Sums of squares for a spin-½ chain with XXZ, ZXX, XX, XZ and ZX terms

Each site n ∈ ℤ has a spin ½, with Pauli matrices Xₙ, Yₙ, Zₙ, and

H = Σₙ [XₙXₙ₊₁Zₙ₊₂ + ZₙXₙ₊₁Xₙ₊₂ − 2 XₙXₙ₊₁ + 0.5 (XₙZₙ₊₁ + ZₙXₙ₊₁)].

Bound the ground-state energy per site, e, by writing H as a constant plus squares.

Bounds are rounded outwards (lower ones down, upper ones up), but values after ≈ are rounded to the nearest. Gaps come from the printed numbers.

Term by term, e ≥ −5. Anticommuting terms do better, with a term shared among its translates where that helps: (0.5X₁X₂Z₃ + 0.5X₁Z₂ + 0.5X₂X₃Z₄)² = 0.75 and (Z₁X₂X₃ − 2X₁X₂ + 0.5Z₂X₃)² = 5.25, so e ≥ −√0.75 − √5.25 ≥ −3.158.

A square A†A has a nonnegative mean, and a Pauli string's lies in [−1, 1]. Write ≃ for equality once summed over translates.
A = 9 − 6X₃X₄ + 3X₃Z₄ + 4X₁X₂Z₃ + 2X₃X₄Z₅ has A†A = 146 − 24Z₅ − 108X₃X₄ + 54X₃Z₄ + 72X₁X₂Z₃ + 36X₃X₄Z₅ ≃ 146 − 24Z₁ − 108X₁X₂ + 54X₁Z₂ + 108X₁X₂Z₃.
B = 9 + 2Z₃ − 6X₂X₃ + 3Z₂X₃ + Z₁X₂X₃ + 2Z₂X₃X₄ + 3Z₃X₄X₅ has B†B = 144 − 12Z₁ + 36Z₃ + 12X₄ − 108X₂X₃ + 54Z₂X₃ + 12X₄X₅ + 18Z₁X₂X₃ + 36Z₂X₃X₄ + 54Z₃X₄X₅ ≃ 144 + 12X₁ + 24Z₁ − 96X₁X₂ + 54Z₁X₂ + 108Z₁X₂X₃.
The summand of H is then ≃ (1/108) A†A + (1/108) B†B − 145/54 − (1/9) X₁ − (1/9) X₁X₂, so e ≥ −145/54 − 1/9 − 1/9 = −157/54 ≈ −2.9074.

A better choice:
C = 6 + Z₃ − 4X₃X₄ + 2X₃Z₄ + 2X₁X₂Z₃ + X₂X₃Z₄ + X₃X₄Z₅ has C†C = 63 + 4X₂ + 12Z₃ − 8Z₅ + 4X₁X₂ − 48X₃X₄ + 24X₃Z₄ + 24X₁X₂Z₃ + 12X₂X₃Z₄ + 12X₃X₄Z₅ ≃ 63 + 4X₁ + 4Z₁ − 44X₁X₂ + 24X₁Z₂ + 48X₁X₂Z₃.
D = 8 − iY₁ + Z₃ − 6X₂X₃ + 3Z₂X₃ + 2Z₁X₂X₃ + Z₂X₃X₄ + 3Z₃X₄X₅ has D†D = 125 − 24Z₁ + 16Z₃ + 6X₄ − 96X₂X₃ + 48Z₂X₃ + 6X₄X₅ − 4X₁X₂X₃ + 32Z₁X₂X₃ + 16Z₂X₃X₄ + 48Z₃X₄X₅ ≃ 125 + 6X₁ − 8Z₁ − 90X₁X₂ + 48Z₁X₂ − 4X₁X₂X₃ + 96Z₁X₂X₃.
E = 2 − X₁ − X₂X₃ has E†E = 6 − 4X₁ − 4X₂X₃ + 2X₁X₂X₃ ≃ 6 − 4X₁ − 4X₁X₂ + 2X₁X₂X₃.
The summand of H is then ≃ (1/48) C†C + (1/96) D†D + (1/48) E†E − 263/96 − (1/16) X₁ − (1/16) X₁X₂, so e ≥ −263/96 − 1/16 − 1/16 = −275/96 ≈ −2.8646.

Matrix-product states of bond dimension χ give e ≤ −2.7718 (χ = 2), −2.77860 (χ = 4) and −2.77863 (χ = 8 to 32). From its unrounded means, the best has ⟨C†C⟩ = 1.426, ⟨D†D⟩ = 2.234 and ⟨E†E⟩ = 0.6359. With their weights these contribute 0.0297 + 0.0233 + 0.0132 = 0.0662 to its excess of about 0.0860 over −275/96, and the leftover strings the rest. The best product state found has −2.72021, which puts the correlation energy at about 0.05842. Gaps to −2.77863 below are fractions of that.

A semidefinite program finds the best squares built from all strings, of limited length, in a window of sites, with leftover terms of H bounded by their size:

most factors | most sites spanned | window | strings | e ≥ | gap | time
1 | 1 | 4 | 13 | −4.237 | 25× | 0.02 s
1 | 1 | 12 | 37 | −4.237 | 25× | 0.03 s
2 | 2 | 4 | 40 | −2.810 | 54% | 0.04 s
2 | 2 | 10 | 112 | −2.7845 | 10% | 0.4 s
2 | 3 | 6 | 100 | −2.77949 | 1.5% | 0.3 s
3 | 3 | 4 | 112 | −2.810 | 54% | 0.2 s
3 | 3 | 6 | 208 | −2.77922 | 1.0% | 3 s
2 | 3 | 10 | 184 | −2.77884 | 0.36% | 3 s

So −2.77884 ≤ e ≤ −2.77863. The lower bound comes from the row (2, 3, 10), by a separate certificate that is not printed. The row (2, 3, 6) falls from −2.77949 to −2.7801 when the squares may not use Xₙ anywhere, −2.7799 without Yₙ, −2.7798 without Zₙ, −2.7798 without XₙYₙ₊₁, −2.7798 without YₙXₙ₊₁, −2.7798 without XₙZₙ₊₁, −2.7798 without ZₙXₙ₊₁ and −2.7797 without XₙXₙ₊₁. Other strings, which it uses no more than these, were not tested.

uncertified mean | best row's optimum | trial state
XₙXₙ₊₁Zₙ₊₂ | −0.395 | −0.394
ZₙXₙ₊₁Xₙ₊₂ | −0.395 | −0.394
XₙXₙ₊₁ | 0.789 | 0.790
XₙZₙ₊₁ | −0.411 | −0.411
ZₙXₙ₊₁ | −0.411 | −0.411
Xₙ | 0.894 | 0.895
Zₙ | −0.406 | −0.406
XₙXₙ₊₁Xₙ₊₂ | 0.686 | 0.687